Exactly solvable pieces for the spin-1 Heisenberg model on a modulated square lattice, J = (1, 1/2, 3/4, 1/3)

Spins 1 sit on an infinite square lattice with a periodic pattern of couplings. Its 2D cell has three sites (A1, A2, B), and B(−1,1) is B shifted by (−1,1) cells. Each cell's six bonds form four symmetry classes:
class 1, J₁ = 1: A1–A2 (making dimers)
class 2, J₂ = 1/2: A1–B(−1,1), A2–B(1,0) (making three-site paths)
class 3, J₃ = 3/4: A1–B(0,1), A2–B (making three-site paths)
class 4, J₄ = 1/3: A1–A2(−1,0) (making dimers)
H = Σ J Sᵢ·Sⱼ counts each bond once, with ħ = 1. Bound the ground-state energy per site, e.

Decimal bounds are rounded outwards (lower ones down, upper ones up). Gaps and percentages come from the printed numbers.

Let cₖ be the mean of ⟨S·S⟩ over class k. The classes have 1/3, 2/3, 2/3 and 1/3 bonds per site, so e = (1/3)c₁ + (1/3)c₂ + (1/2)c₃ + (1/9)c₄. An operator inequality on a small piece, averaged over its symmetry copies, constrains c₁, c₂, c₃ and c₄ in any state. Minimizing e under such constraints gives a lower bound. A piece's sites are numbered as listed, and a sum of spins shares its letter with its quantum number.

Single bonds allow −2 ≤ c₁, c₂, c₃, c₄ ≤ 1, so e ≥ −23/9, with the optimum c = (−2, −2, −2, −2).

Stars.
(a) On the three-arm star {A1, A2, A2(−1,0), B(0,1)}, K = S₂+S₃+S₄ and T = S₁+K give S₁·K = (1/2)T(T+1) − (1/2)K(K+1) − 1, with minimum −4 at (K, T) = (3, 2) (next −3 at (2, 1), then −2 at (1, 0)). Its bonds 1–2 (class 1), 1–4 (class 3) and 1–3 (class 4) give c₁ + c₃ + c₄ ≥ −4, which the last optimum's −6 violates.
(b) The three-arm star {A1, A2, B(0,1), B(−1,1)} has the levels of (a). Its bonds 1–2 (class 1), 1–4 (class 2) and 1–3 (class 3) give c₁ + c₂ + c₃ ≥ −4, which the last optimum's −6 violates.
(c) The three-arm star {B, A2, A1(0,−1), A2(−1,0)} has the levels of (a). Its bonds 1–4 (class 2) and 1–2, 1–3 (class 3) give c₂ + 2c₃ ≥ −4, which the last optimum's −6 violates.
(d) On the four-arm star {B, A2, A1(0,−1), A2(−1,0), A1(1,−1)}, K = S₂+S₃+S₄+S₅ and T = S₁+K give S₁·K = (1/2)T(T+1) − (1/2)K(K+1) − 1, with minimum −5 at (K, T) = (4, 3) (next −4 at (3, 2), then −3 at (2, 1)). Its bonds 1–4, 1–5 (class 2) and 1–2, 1–3 (class 3) give 2c₂ + 2c₃ ≥ −5, which the last optimum's −8 violates.
By (a), (b), (c) and (d), e = (1/9)(c₁ + c₃ + c₄) + (2/9)(c₁ + c₂ + c₃) + (1/18)(c₂ + 2c₃) + (1/36)(2c₂ + 2c₃) ≥ −4/9 − 8/9 − 2/9 − 5/36 = −61/36, now at c = (−3/2, −1, −3/2, −1).

Complete multipartite pieces.
(e) On the square {A1, B, A2, A2(−1,0)} (opposite corners first), K = S₁+S₂, L = S₃+S₄ and T = K+L give K·L = (1/2)T(T+1) − (1/2)L(L+1) − (1/2)K(K+1), with minimum −6 at (K, L, T) = (2, 2, 0) (next −5 at (2, 2, 1)). Its bonds 1–3 (class 1), 2–4 (class 2), 2–3 (class 3) and 1–4 (class 4) give c₁ + c₂ + c₃ + c₄ ≥ −6, which the last optimum's −5 satisfies.
They gain nothing, as c = (−3/2, −1, −3/2, −1) still satisfies both inequalities kept for these pieces. The other is 2c₂ + 2c₃ ≥ −6, from equal weights on the square {A1, A2(−1,1), B(0,1), B(−1,1)} (opposite corners first).

Trial states give upper bounds.
Put A2 down and A1 and B up, reversing with each step along the second axis. Then 1 of 1, 2 of 2, 2 of 2 and 1 of 1 bonds are antiparallel, so c = (−1, −1, −1, −1) and e ≤ −23/18 < −1.2777.
On each antiparallel bond of class 1, 2 or 3, with i up and j down, now apply exp(−2iθ SˣᵢSʸⱼ), and write s = sin θ, u = cos θ. These gates commute, and a partner of spin S shortens a site's mean spin by u^(2S). Summing 2S over a site's partners gives m = 6 (A1, A2) and 8 (B). With g = uᵐ⁻¹, a gated bond's ⟨S·S⟩ is multiplied by gᵢgⱼ + s(gᵢ + gⱼ), and any other's by u^(2S) for each partner that its ends don't share:
  c₁ = −u¹⁰ − 2su⁵
  c₂ = −u¹² − su⁵ − su⁷
  c₃ = −u¹² − su⁵ − su⁷
  c₄ = −u¹²
At s = 0.15, c ≈ (−1.17586, −1.15259, −1.15259, −0.87237) and e ≤ −1.4493.

Each row keeps the pieces above it, except in the last column. Gaps run from the exact fractions above to the −1.4493 of the gated state, relative to its magnitude.
pieces added | inequalities kept for these pieces (the strongest for each left side) | e ≥ | gap | e ≥ from these and single bonds
single bonds | 8 | −2.5556 | 76% | −2.5556
stars | 15 | −1.6945 | 17% | −1.6945
complete multipartite pieces | 2 | −1.6945 | 17% | −2.1112
The last column also rests on:
  for complete multipartite pieces, e = (2/9)c₁ + (1/6)c₃ + (1/9)(c₁ + c₂ + c₃ + c₄) + (1/9)(2c₂ + 2c₃) ≥ −4/9 − 1/3 − 2/3 − 2/3 = −19/9
Of the inequalities kept in all rows together, eleven aren't printed above, as no bound in the table needs them.

So −1.6945 ≤ e ≤ −1.4493. The gated state leaves slack 0.7992 in (a), 0.5190 in (b), 0.5422 in (c) and 0.3896 in (d). Multiplied by 1/9, 2/9, 1/18 and 1/36, that is 36%, 47%, 12% and 4% of the gap of 0.2452 (99% in all, owing to rounding). With e ≤ −1.4493, single bonds and the lettered inequalities force c₁ ≤ −0.431; c₂ ≤ 0.653; c₃ ≤ 0.213.

Varying J₄ alone also uses:
  2c₃ ≥ −3, from equal weights on the two-arm star {B, A2, A1(0,−1)}
  c₂ + c₃ + c₄ ≥ −4, from equal weights on the three-arm star {A1, A2(−1,0), B(0,1), B(−1,1)}
  c₁ + c₂ + c₃ + c₄ ≥ −5, from equal weights on the four-arm star {A1, A2, A2(−1,0), B(0,1), B(−1,1)}
The bound is then a broken line:
J₄ | optimal c | e ≥
0 to 1 | (−3/2, −1, −3/2, −1) | −19/12 − (1/3)J₄
1 to 3/2 | (−1, −1, −3/2, −3/2) | −17/12 − (1/2)J₄
3/2 to 2 | (−1, −1, −1, −2) | −7/6 − (2/3)J₄